Necessary and sufficient conditions for the well (e^(−r) + 8e^(−10r))/r to bind in two dimensions

In the continuum in two dimensions, H = −∇² − g v(r) (ħ = 1, mass ½), with v(r) = (e^(−r) + 8e^(−10r))/r. For angular momenta m = 1, 2, 3, 4, 5, 7 and 12, bound the coupling at which the first bound state appears.

Bounds and their coefficients are rounded outwards (lower bounds down, sufficient couplings up). The table of lower bounds and the errors come from the printed numbers.

With t = ln r and λ = m, a sector binds exactly when some w(t), which stands for the radial function, has ∫(w′² + λ²w²) dt < g∫q w² dt, where q = r²v. Hölder's inequality and the sharp Sobolev inequality on the line then require g^p I(p) ≥ C(2λ)^(2p−1), with I(p) = ∫q^p dt and C = p^p Γ(p)²/((p − 1)^(p−1) Γ(2p)) (Glaser–Martin–Grosse–Thirring). p = 1 is Bargmann's condition.

I(1) = ∫ e^(−r) + 8e^(−10r) dr = 9/5 = 1.8, so g ≥ 10λ/9
I(5/4) = ∫ r^(1/4) (e^(−r) + 8e^(−10r))^(5/4) dr ≈ 1.30751, so g ≥ 2.0806λ^(6/5)
I(3/2) = ∫ √r (e^(−r) + 8e^(−10r))^(3/2) dr ≈ 0.965689, so g ≥ 2.6139λ^(4/3)
I(2) = ∫ r(e^(−r) + 8e^(−10r))² dr = 6561/12100 ≈ 0.542231, so g ≥ 3.1362λ^(3/2)
I(3) = ∫ r²(e^(−r) + 8e^(−10r))³ dr = 31083/171500 ≈ 0.181242, so g ≥ 3.4121λ^(5/3)
I(4) = ∫ r³(e^(−r) + 8e^(−10r))⁴ dr ≈ 0.0629009, so g ≥ 3.4262λ^(7/4)
I(6) = ∫ r⁵(e^(−r) + 8e^(−10r))⁶ dr ≈ 0.00799021, so g ≥ 3.3368λ^(11/6)
p → ∞ is Hardy's bound. q peaks at r ≈ 0.137, where dq/dr = (1 − r)e^(−r) + (8 − 80r)e^(−10r) vanishes, and q ≤ 0.39797 gives g ≥ 2.5127λ².

The resulting lower bounds on g are:
m | p = 1 | 5/4 | 3/2 | 2 | 3 | 4 | 6 | ∞
1 | 1.11 | 2.08 | 2.61 | 3.13 | 3.412 | 3.426 | 3.33 | 2.51
2 | 2.22 | 4.77 | 6.58 | 8.87 | 10.8 | 11.52 | 11.89 | 10.0
3 | 3.33 | 7.77 | 11.3 | 16.2 | 21.2 | 23.4 | 25.0 | 22.6
4 | 4.44 | 10.9 | 16.5 | 25.0 | 34.3 | 38.7 | 42.3 | 40.2
5 | 5.55 | 14.3 | 22.3 | 35.0 | 49.8 | 57.2 | 63.7 | 62.8
7 | 7.77 | 21.4 | 35.0 | 58.0 | 87.4 | 103 | 118 | 123.1
12 | 13.3 | 41.0 | 71.8 | 130 | 214 | 265 | 317 | 361

Any trial w gives a sufficient coupling, the left side's integral over the right's. Calogero's has a kink at r = R, and the Sobolev optimizers are smooth.
m = 1: min(r/R, R/r) with R = 0.16 gives 2/0.36466, or 5.49. sech³(ln(r/0.25)/3) gives (128/35)/1.04196, or 3.510.
m = 2: min(r/R, R/r)² with R = 0.14 gives 4/0.19250, or 20.8. sech⁸(ln(r/0.24)/4) gives (131072/12155)/0.879525, or 12.27.
m = 3: min(r/R, R/r)³ with R = 0.14 gives 6/0.13045, or 46.0. sech⁸(3 ln(r/0.18)/8) gives (196608/12155)/0.614514, or 26.33.
m = 4: min(r/R, R/r)⁴ with R = 0.14 gives 8/0.098501, or 81.3. sech⁸(ln(r/0.15)/2) gives (262144/12155)/0.473971, or 45.51.
m = 5: min(r/R, R/r)⁵ with R = 0.14 gives 10/0.079068, or 126.5. sech⁸(5 ln(r/0.14)/8) gives (65536/2431)/0.386412, or 69.77.
m = 7: min(r/R, R/r)⁷ with R = 0.14 gives 14/0.056651, or 248. sech⁸(7 ln(r/0.14)/8) gives (458752/12155)/0.281858, or 134.0.
m = 12: min(r/R, R/r)¹² with R = 0.14 gives 24/0.033120, or 725. sech⁸(3 ln(r/0.14)/2) gives (786432/12155)/0.167222, or 387.0.

A validated node count gives the true thresholds, and relative errors are measured from the middle of its interval. The table has them for the better upper bound and for the best finite p above. Its last columns share out the latter's loss, unless that is negligible, between the two inequalities, in the true state (uncertified).
m | between | upper bound's error | p | its error | Hölder's share | Sobolev's
1 | 3.4939 and 3.4940 | 0.46% | 4 | 1.9% | 83% | 17%
2 | 12.156 and 12.157 | 0.93% | 6 | 2.2% | 67% | 33%
3 | 26.105 and 26.106 | 0.86% | 6 | 4.2% | 50% | 50%
4 | 45.237 and 45.238 | 0.60% | 6 | 6.5% | 57% | 43%
5 | 69.430 and 69.431 | 0.49% | 6 | 8.3% | 67% | 33%
7 | 132.82 and 132.83 | 0.88% | 6 | 11% | 75% | 25%
12 | 378.97 and 378.98 | 2.1% | 6 | 16% | 72% | 28%